Ground-state bootstrap of a Kerr oscillator with two- and three-photon driving

A bosonic mode a has, with no cut-off on the number of quanta,
  H = a†²a² + 0.5(a†² + a²) − 0.5(a†³ + a³).
Bound its lowest eigenvalue E₀ on both sides.

Bounds, including derived ones, are rounded outwards (lower ones down, upper ones up). Widths and growth factors come from the printed numbers, and keep two significant digits.

Means are taken in a ground state, averaged over complex conjugation, so they are real. The equation of motion is
  [a, H] = 2a†a² − 1.5a†² + a†
For y(m, n) = ⟨a†ᵐaⁿ⟩, stationarity is the recursion
  2(m − n) y(m + 1, n + 1) + 1.5n y(m + 2, n − 1) − 1.5m y(m − 1, n + 2) − n y(m + 1, n − 1) + (m − n)(m + n − 1) y(m, n) + m y(m − 1, n + 1) + 1.5n(n − 1) y(m + 1, n − 2) − 1.5m(m − 1) y(m − 2, n + 1) − 0.5n(n − 1) y(m, n − 2) + 0.5m(m − 1) y(m − 2, n) + 0.5n(n − 2)(n − 1) y(m, n − 3) − 0.5m(m − 2)(m − 1) y(m − 3, n) = 0
Some of its first cases, as ⟨[O, H]⟩ = 0, are
  O = a: 2⟨a†a²⟩ − 1.5⟨a²⟩ + ⟨a⟩ = 0
  O = a²: 4⟨a†a³⟩ − 3⟨a†a²⟩ + 2⟨a²⟩ + 2⟨a†a⟩ − 3⟨a⟩ + 1 = 0
  O = a†a²: 2⟨a†²a³⟩ + 1.5⟨a⁴⟩ − 3⟨a†a³⟩ − ⟨a³⟩ + 4⟨a†a²⟩ − 3⟨a²⟩ + ⟨a⟩ = 0
  O = a³: 6⟨a†a⁴⟩ − 4.5⟨a†²a²⟩ + 6⟨a³⟩ + 3⟨a†a²⟩ − 9⟨a†a⟩ + 3⟨a⟩ − 3 = 0
No operator lowers the ground energy, so ⟨O†[H, O]⟩ ≥ 0:
  O = a: −2⟨a†²a²⟩ + 1.5⟨a³⟩ − ⟨a²⟩ ≥ 0
  O = a†: 2⟨a†²a²⟩ − 1.5⟨a³⟩ + ⟨a²⟩ + 4⟨a†a⟩ ≥ 0
  O = a†a: 4.5⟨a³⟩ − 2⟨a²⟩ ≥ 0
  O = a²: −4⟨a†³a³⟩ + 3⟨a†a⁴⟩ − 2⟨a†a³⟩ − 2⟨a†²a²⟩ + 3⟨a³⟩ − ⟨a²⟩ ≥ 0
  O = a†²: 4⟨a†³a³⟩ − 3⟨a†a⁴⟩ + 2⟨a†a³⟩ + 26⟨a†²a²⟩ − 9⟨a³⟩ + 5⟨a²⟩ + 32⟨a†a⟩ + 4 ≥ 0

For a short certificate, H equals −1.18 + v†Gv, where the positive pivots of G's Gaussian elimination show that it is a sum of squares:
  v = (a², a†a, a, a†, 1), G = [0.897, 0, 0.114, −0.5, 0.533; 0, 0.103, −0.0759, −0.0381, −0.236; 0.114, −0.0759, 0.074, −0.033, 0.246; −0.5, −0.0381, −0.033, 0.295, −0.2079; 0.533, −0.236, 0.246, −0.2079, 0.885], pivots ≈ 0.90, 0.10, 0.0036, 5.0×10⁻⁴, 0.020
So E₀ ≥ −1.18.

By themselves, squares O†O with O above degree 2 add nothing, since their leading terms can't cancel. They count in the rows that impose both ⟨O†O⟩ ≥ 0 and ⟨O†[H, O]⟩ ≥ 0. The table has the least and greatest ⟨H⟩ that the constraints allow, for all O up to a degree, from exactly checked semidefinite duals. The width between them is relative to 0.325, the best upper bound's gain over the best coherent state, whose energy is about −0.637.

constraints | free moments | lower | upper | width | seconds
squares only | 8 | −1.081 | none | — | 0.02
both, degree 2 | 8 | −1.081 | −0.350 | 2.2 | 0.04
both, degree 3 | 11 | −0.9710 | −0.744 | 0.70 | 0.06
both, degree 4 | 14 | −0.962499 | −0.847 | 0.36 | 0.09
both, degree 5 | 17 | −0.962485377 | −0.962485376 | 3.1×10⁻⁹ | 0.2

A trial state with 70 oscillator states gives E₀ ≤ −0.962485376. With constraints left out at degree 4, each bound's distance from the opposite end of the best interval, [−0.962485377, −0.962485376], grows by the factor in brackets:

restriction | lower | upper
O above degree 2 only annihilates | −1.062 (×7300) | −0.728 (×2.0)
O above degree 2 has at most one creation operator | −0.9657 (×240) | −0.782 (×1.6)
⟨O†[H, O]⟩ ≥ 0 only to degree 3, stationarity kept | −0.96263 (×11) | −0.829 (×1.2)
⟨O†O⟩ only to degree 3 | −0.9675 (×370) | −0.767 (×1.7)

With ⟨H⟩ at most the trial state's energy, the constraints bound other means, beside uncertified values.

mean of | certified at degree 4 | an optimum with squares only
a†a | [1.16898, 1.16902] | 1.47
a†²a² | [1.19008, 1.19012] | 1.50
a† + a | [−0.83153, −0.83146] | −1.03
a†² + a² | [−1.43984, −1.43979] | −1.58

The best coherent state, rounded to a = −0.4 − i, gives E₀ ≤ −0.630. On the Fock states |0⟩, |1⟩, |3⟩, |4⟩, |6⟩,
  H = [0, 0, −0.5√6, 0, 0; 0, 0, 0.5√6, −√6, 0; −0.5√6, 0.5√6, 6, 0, −√30; 0, −√6, 0, 12, 0.5√30; 0, 0, −√30, 0.5√30, 30],
and the vector (−0.43, 1, −0.31, 0.21, −0.07) gives E₀ ≤ −0.887. The ratio ⟨a†²a²⟩/⟨a†a⟩² is in [0.8708, 0.8710], so the number distribution is narrower than Poisson's.